Bounds on ground-state correlations in the extended Hubbard model of polydendralene

An infinite chain of C2H2 units is modelled by one π orbital on each of the sites A, B (carbon). Each cell's bonds, with the far end's cell offset in brackets, are of two types:
  α: A–B, with t = 2.6
  β: A–A(1), with t = 2.2
Coordination numbers are 3 for A, and 1 for B.

  H = Σ_bonds [−t T_ij + V q_i q_j] + Σ_sites (U/2) q_i²,

with T_ij = Σ_σ (c†_iσ c_jσ + h.c.) and q_i = n_i − 1. Here V = 3 and U = 10. Energies are in eV. There is n = 1 electron per site, and e is the ground-state energy per site. What can be proved about ⟨q(A0)²⟩ and ⟨S(A0)·S(A1)⟩, with S_i the spin at i, and about other local means, in any ground state averaged over the translations and point symmetries of H? Sites are named by position, so B1 is site B of cell 1.

Bounds and proved ranges are rounded outwards (lower ends down, upper ends up). Percentages and ratios come from the printed numbers.

Averaging also over spin rotations and the particle–hole symmetry changes none of the means bounded here. The state's expectation values (moments) have the given density, and obey four more kinds of constraint. Minimizing and maximizing a mean over all symmetric moments that do so is a semidefinite program, whose dual certifies the range.

Positivity: ⟨O†O⟩ ≥ 0 for every O on one bond, and for all linear combinations of the following. Operators are taken from windows: those of radius 0 to 5, counted in bonds, around the site B0 hold 1, 2, 4, 8, 12 and 16 sites. The largest supplies c_i; b_i. That of radius 3 supplies S_i; {n_i, n_i²}; c_i c_i; c†_i c_j; c_i c_j; ñ_i c_j; S_i c_j; c†_i c_j c_j; S_i S_j; S_i c_l. Here a pair i, j is a bond; l is two bonds from i; ñ_i = n_i − 1; b_iσ = (2n_i,−σ − 1)c_iσ. Adjoints and all spin components are included. Positivity is also imposed for all O on the sites A0 B0 A1 B1. These involve 732 moments and give e ≥ −1.7066.

Energy: a ground state lies below every trial state. Uncorrelated sites, filled at random so as to minimize just the on-site terms, have energy 0. A Hartree–Fock state in a doubled cell (local spins up to 0.38, hardly any net spin) gives e ≤ −1.3891. Matrix-product states of bond dimension 16 and 40 give e ≤ −1.6805 and −1.6818. So the moments' energy is held below −1.6818.

Stationarity: ⟨[H, O]⟩ = 0 for every number-conserving O. A search among O of low degree gave nine independent equations with no new moments, raising the bound to −1.7064.

Stability: the state is a ground state of H − μN for some chemical potential μ, so ⟨O†[H − μN, O]⟩ ≥ 0. This is imposed for linear combinations of one-site operators from the window of radius 3. Particle–hole symmetry allows μ = 0, so they may add or remove particles. For Hermitian O it is the sum rule ⟨[O, [H, O]]⟩ ≥ 0:
  O = q(A0) gives 2.6⟨T(A0,B0)⟩ + 4.4⟨T(A0,A1)⟩ ≥ 0.

The table has the proved ranges as constraints are added, and then as some are weakened again.
constraints | ⟨q(A0)²⟩ | ⟨S(A0)·S(A1)⟩ | seconds
single bonds and energy | 0.0344 to 0.8552 | −0.725 to 0.208 | 0.2
positivity and energy | 0.2350 to 0.3572 | −0.157 to −0.020 | 10
+ stationarity | 0.2725 to 0.3225 | −0.150 to −0.022 | 10
+ stability | 0.2725 to 0.3225 | −0.150 to −0.022 | 10
all four, with the mean-field ceiling −1.3891 | 0.2168 to 0.4570 | −0.302 to 0.113 | 9
no energy ceiling | 0.0000 to 0.6707 | −0.384 to 0.250 | 9
no energy ceiling and no stability | 0.0000 to 1.0000 | −0.416 to 0.250 | 7
For ⟨q(A0)²⟩, stationarity narrows the range by 59%. With no ceiling it is 13 times as wide, and there stability cuts 33% of the range. For ⟨S(A0)·S(A1)⟩, stationarity narrows the range by 6.6%. With no ceiling it is 5.0 times as wide.

With all constraints, and P_ij = c†_i↑ c†_i↓ c_j↓ c_j↑ + h.c., the proved ranges are these, beside uncertified values.
mean | bonds apart | proved range | best trial state | mean field
⟨q(A0)²⟩ | 0 | 0.2725 to 0.3225 | 0.2885 | 0.3368
⟨q(B0)²⟩ | 0 | 0.188 to 0.244 | 0.224 | 0.214
⟨T(A0,A1)⟩ | 1 | 0.471 to 0.711 | 0.545 | 0.726
⟨T(A0,B0)⟩ | 1 | 1.343 to 1.573 | 1.524 | 1.222
⟨S(A0)·S(A1)⟩ | 1 | −0.150 to −0.022 | −0.074 | −0.131
⟨S(A0)·S(B0)⟩ | 1 | −0.514 to −0.409 | −0.486 | −0.248
⟨S(A0)·S(A2)⟩ | 2 | −0.087 to 0.090 | 0.008 | 0.082
⟨S(A0)·S(B1)⟩ | 2 | 0.000 to 0.110 | 0.054 | 0.110
⟨q(A0) q(A1)⟩ | 1 | −0.116 to −0.038 | −0.057 | −0.066
⟨q(A0) q(B0)⟩ | 1 | −0.217 to −0.164 | −0.197 | −0.187
⟨q(A0) q(B1)⟩ | 2 | −0.016 to 0.047 | 0.010 | −0.006
⟨q(A0) q(A2)⟩ | 2 | −0.045 to 0.084 | 0.005 | −0.001
⟨q(A0) q(A3)⟩ | 3 | −0.084 to 0.071 | −0.001 | −0.0003
⟨P(A0,B0)⟩ | 1 | 0.161 to 0.201 | 0.191 | 0.187
⟨P(A0,A1)⟩ | 1 | 0.010 to 0.076 | 0.037 | 0.066
⟨P(A0,B1)⟩ | 2 | −0.028 to 0.014 | −0.006 | −0.006

The sign of the spin correlation is antiferromagnetic for ⟨S(A0)·S(A1)⟩ and ⟨S(A0)·S(B0)⟩, and left open for ⟨S(A0)·S(A2)⟩ and ⟨S(A0)·S(B1)⟩. The ranges prove, for instance, ⟨q(A0)²⟩ > ⟨q(B0)²⟩, ⟨T(A0,B0)⟩ > ⟨T(A0,A1)⟩, ⟨S(A0)·S(A1)⟩ > ⟨S(A0)·S(B0)⟩ and ⟨q(A0) q(A1)⟩ > ⟨q(A0) q(B0)⟩. They exclude the mean-field value of ⟨q(A0)²⟩, ⟨T(A0,A1)⟩, ⟨T(A0,B0)⟩ and ⟨S(A0)·S(B0)⟩. The energy itself is known to 1.5% of the 1.6818 gained over the uncorrelated sites: −1.7064 ≤ e ≤ −1.6818 eV.